⁴⁶V in the f7/2–p3/2–p1/2–f5/2 shell model with pairing and quadrupole forces, spin 2

⁴⁶V is modelled as three protons and three neutrons outside an inert ⁴⁰Ca core, in the finite basis of the orbits 0f7/2, 1p3/2, 1p1/2 and 0f5/2 at ε = 0, 2.1, 4 and 6.5 MeV. They interact only through isovector pairing of time-reversed states, with G = 0.4 MeV (so that a J = 0 pair in one orbit gains (j + ½)G), and the force −0.06 MeV·(r₁r₂/b²)² P₂(cos θ₁₂) between distinct nucleons, for oscillator orbitals of length b. Bound E, the lowest of the 13,567 levels with spin I = 2.

Bounds are rounded outwards (lower ones down, upper ones up). Gaps come from the printed numbers, and each set of other percentages is rounded to sum to 100%, counting any unlisted rest.

Some diagonal elements of the interaction V, in MeV:
f7/2–f7/2, J = 0…7: −1.89, −0.23, −0.14, −0.01, 0.10, 0.15, 0.10, −0.14
f7/2–p3/2, J = 2…5: −0.17, 0.03, 0.24, −0.30 (T = 0) and −0.18, 0.09, 0.06, 0.14 (T = 1)
p3/2–p3/2, J = 0…3: −1.04, −0.05, 0.15, −0.05
Between J = 0 pairs in f7/2, p3/2, p1/2, f5/2, V ≈ [−1.89, −1.44, −0.80, −1.43; −1.44, −1.04, −0.91, −1.04; −0.80, −0.91, −0.40, −0.98; −1.43, −1.04, −0.98, −1.48].

Average over all determinants of protons (f7/2)³, neutrons (f7/2)³. Pair counts times means of the unrounded V, isospin 0 then 1, are 5.0625·(−0.032) + 9.9375·(−0.016) for f7/2–f7/2. With Σε = 0, this centroid, taken without regard to spin, is −0.32.

H is the sum over 15 pairs of V + (ε₁ + ε₂)/5, whose lowest eigenvalues, with their (J, T), are at least −3.810 (0, 1), −0.319 (1, 0), −0.230 (2, 1) and −0.169 (3, 0). So E ≥ 15·(−3.810) ≥ −57.15. By Yang's bound one pair state holds at most 6·36/(2·40) = 27/10 pairs, so filling the multiplets gives E ≥ (81/10)·(−3.810) + (69/10)·(−0.319) ≥ −33.07.

Minimizing ⟨H⟩ over two-body density matrices that obey necessary conditions gives a lower bound. Coupled to good angular momentum, the matrix has 195 entries, with ⟨I²⟩ = 6 (which fixes the spin only on average). D, Q and G require ⟨O†O⟩ ≥ 0 for O = aa, a†a† and a†a, and T1 and T2 require ⟨O†O + OO†⟩ ≥ 0 for a†a†a† and a†a†a, in blocks labelled by the rank and isospin of O. Where a row's optimum clearly violates a block not yet imposed, one is named.
conditions | blocks, largest size | E ≥ | gap | violated eigenvalue | time
D | 14, 8 | −38.00 | 683% | G(1, 0): −0.67 | 70 ms
DQ | 28, 8 | −38.00 | 683% | G(1, 0): −0.67 | 0.1 s
DG | 30, 13 | −10.05 | 102% | T2(9/2, 1/2): −0.066 | 0.2 s
DQG | 44, 13 | −10.05 | 102% | T2(9/2, 1/2): −0.066 | 0.2 s
+T1 | 63, 61 | −10.05 | 102% | T2(9/2, 1/2): −0.066 | 2 s
+T2 | 84, 183 | −8.42 | 68% | – | 38 s
From above, diagonalization (109,290 states, 18 s) gives −5.13. So −8.42 ≤ E ≤ −5.13 MeV, with the lower bound from the +T2 row, whose own certificate isn't printed. Gaps to that upper bound are shares of 4.81 MeV, the trial state's gain below the centroid.

In the trial state, the DQG certificate's squares make up its gap of 4.92 MeV (G 79%, D 21%). Of its 16 G blocks, these matter most. Listed, from unrounded values, are the lowest eigenvalue at the DQ optimum, the MeV lost if the block is dropped, its squares' value in the trial state, and the main transitions in its leading square.
block | eigenvalue | loss | value | transitions
(0, 1) | −0.22 | 1.9 | 0.77 | 35% f5/2→f5/2, 31% f7/2→f7/2, 23% p3/2→p3/2
(3, 0) | −0.67 | 0.95 | 0.72 | 60% f5/2→p3/2, 12% p1/2→f7/2, 6% f7/2→f7/2
(5, 0) | −0.45 | 0.70 | 1.07 | 93% f5/2→f5/2, 4% f7/2→f7/2
(7, 0) | −0.28 | 0.42 | 0.48 | 100% f7/2→f7/2
(4, 0) | −0.45 | 0.19 | 0.40 | 75% f5/2→p3/2, 8% p3/2→f5/2, 6% f5/2→f7/2
(1, 0) | −0.67 | 0.19 | 0.08 | 57% f5/2→f5/2, 20% f5/2→p3/2, 8% p1/2→p1/2
(2, 0) | −0.60 | 0.16 | 0.14 | 56% f5/2→f7/2, 18% f5/2→p3/2, 15% p3/2→f7/2
(1, 1) | −0.42 | 0.10 | 0.19 | 57% f5/2→f7/2, 14% p1/2→p3/2, 12% f7/2→f7/2

The orbits' occupations (uncertified), and the number of pairs in the fullest J = 0 isotriplet:
optimum | f7/2 | p3/2 | p1/2 | f5/2 | pairs
DQ | 3.52 | 1.34 | 0.54 | 0.60 | 10.17
DQG | 4.79 | 0.94 | 0.14 | 0.14 | 2.96
+T1 | 4.79 | 0.94 | 0.14 | 0.14 | 2.96
+T2 | 5.13 | 0.66 | 0.10 | 0.11 | 2.76
diagonalization | 5.43 | 0.45 | 0.05 | 0.06 | 1.74

With ⟨H⟩ ≤ −5.13 added, the last rung proves that the lowest state has, on average, 2.95 to 6.00 nucleons in f7/2, 0.00 to 2.70 in p3/2, 0.00 to 1.17 in p1/2 and 0.00 to 0.99 in f5/2.